Quantum Max Cut on an elongated triangular pyramid

On 7 qubits, hᵢⱼ = (1 − SWAPᵢⱼ)/2 projects on a singlet. Bound the top eigenvalue λ of Σ hᵢⱼ over the 12 edges 1–2, 1–3, 1–4, 1–7, 2–3, 2–5, 2–7, 3–6, 3–7, 4–5, 4–6, 5–6.

Bounds are rounded outwards (lower ones down, upper ones up). Percentages come from the printed bounds, and the share of λ that the matching achieves is rounded down.

Any state's score bounds λ from below. A maximum cut, {1,5,6,7} | {2,3,4}, misses 1–7, 2–3, 5–6, and scores 9/2 as a product state. Singlets on the matching 1–7, 2–5, 3–6 leave 1/4 on the other edges, and score 3 + 9/4 = 5.25.

From above, a star of d edges has Σh ≤ (d+1)/2, so the positive parts of 2⟨h⟩ − 1 form a fractional matching. Its dual, yᵢ + yⱼ ≥ 1 with y = 1/2 on every vertex, gives λ ≤ (12 + 3.5)/2 = 7.75.

Squares of Hermitian operators are nonnegative, and expand by h² = h and {hᵢⱼ, hᵢₖ} = (hᵢⱼ + hᵢₖ − hⱼₖ)/2. Images are under the 6 symmetries generated by (2 3)(5 6) and (1 2)(4 5).
  (9 − 3(h₁₂ + h₁₃) − 5(h₁₄ + h₁₇))² = 81 − 25.5(h₁₂ + h₁₃) − 37.5(h₁₄ + h₁₇) − 4.5h₂₃ − 7.5(h₂₄ + h₂₇ + h₃₄ + h₃₇) − 12.5h₄₇, weight 5, 3 images
  (9 − 6h₁₄ − 4(h₄₅ + h₄₆))² = 81 − 48h₁₄ − 36(h₄₅ + h₄₆) − 12(h₁₅ + h₁₆) − 8h₅₆, weight 2, 3 images
  (2 − (h₁₇ + h₂₇ + h₃₇))² = 4 − 2(h₁₇ + h₂₇ + h₃₇) − 0.5(h₁₂ + h₁₃ + h₂₃), weight 11
  (3 − 2(h₄₅ + h₄₆ + h₅₆))² = 9 − 6(h₄₅ + h₄₆ + h₅₆), weight 21
The weighted sum is ≥ 0, with constant 3×5×81 + 3×2×81 + 11×4 + 21×9 = 1934. Dropping non-edges, each coefficient of −h should reach 284:
  1–2, 1–3, 2–3: 2×5×25.5 + 5×4.5 + 11×0.5 = 283, short by 1 each
  1–4, 2–5, 3–6: 5×37.5 + 2×48 = 283.5, short by 0.5 each
  1–7, 2–7, 3–7: 5×37.5 + 2×5×7.5 + 11×2 = 284.5
  4–5, 4–6, 5–6: 2×2×36 + 2×8 + 21×6 = 286
Since h ≤ 1, λ ≤ (1934 + 4.5)/284 < 6.8258.

Diagonalization certifies 6.23342 ≤ λ ≤ 6.23343. Measured from the lower end, the stars are 24% off and these squares 9.5%. At level k of a hierarchy, a semidefinite program finds the best sum of squares of degree-k polynomials in Paulis or swaps:
  Pauli level 1 (6 moments): λ ≤ 7.7988, 25% off
  swap level 1 (28 moments): λ ≤ 6.3797, 2.3% off
  Pauli level 2 (28 moments): λ ≤ 6.2959, 1.0% off
  swap level 2 (51 moments, 0.7 s): λ ≤ 6.23343, <0.001% off

Uncertified ⟨h⟩ at swap level 1 (in brackets, the top eigenstate), for one edge of each symmetry class: 0.41 (0.44) on 1–2, 0.80 (0.81) on 1–4, 0.44 (0.38) on 1–7, 0.47 (0.44) on 4–5. The relaxation puts 7.668 on the 21 pairs within {1…7}, where a total spin ≥ 1/2 allows (7 − 1)(7 + 3)/8 = 7.5. That constraint alone gives 6.2903, closing 61% of the gap.

Total spin 7/2 scores 0. For each lower total spin S, the top eigenvalue, and its bound from swap level 1 with ⟨hS²⟩ = S(S+1)⟨h⟩ imposed:
  S = 5/2, irrep [6,1], dimension 7 − 1 = 6: x/2 ≈ 2.809, where x² − 9x + 19 = 0; bound 2.852
  S = 3/2, irrep [5,2], dimension 21 − 7 = 14: x/2 ≈ 4.896, where x² − 15x + 51 = 0; bound 5.052
  S = 1/2, irrep [4,3], dimension 35 − 21 = 14: x/2 ≈ 6.233, where x⁴ − 32x³ + 361x² − 1674x + 2610 = 0; bound 6.289
Only S = 1/2 has a bound reaching λ.

By the printed squares alone, the matching achieves 5.25/6.8258 ≥ 76.9% of λ.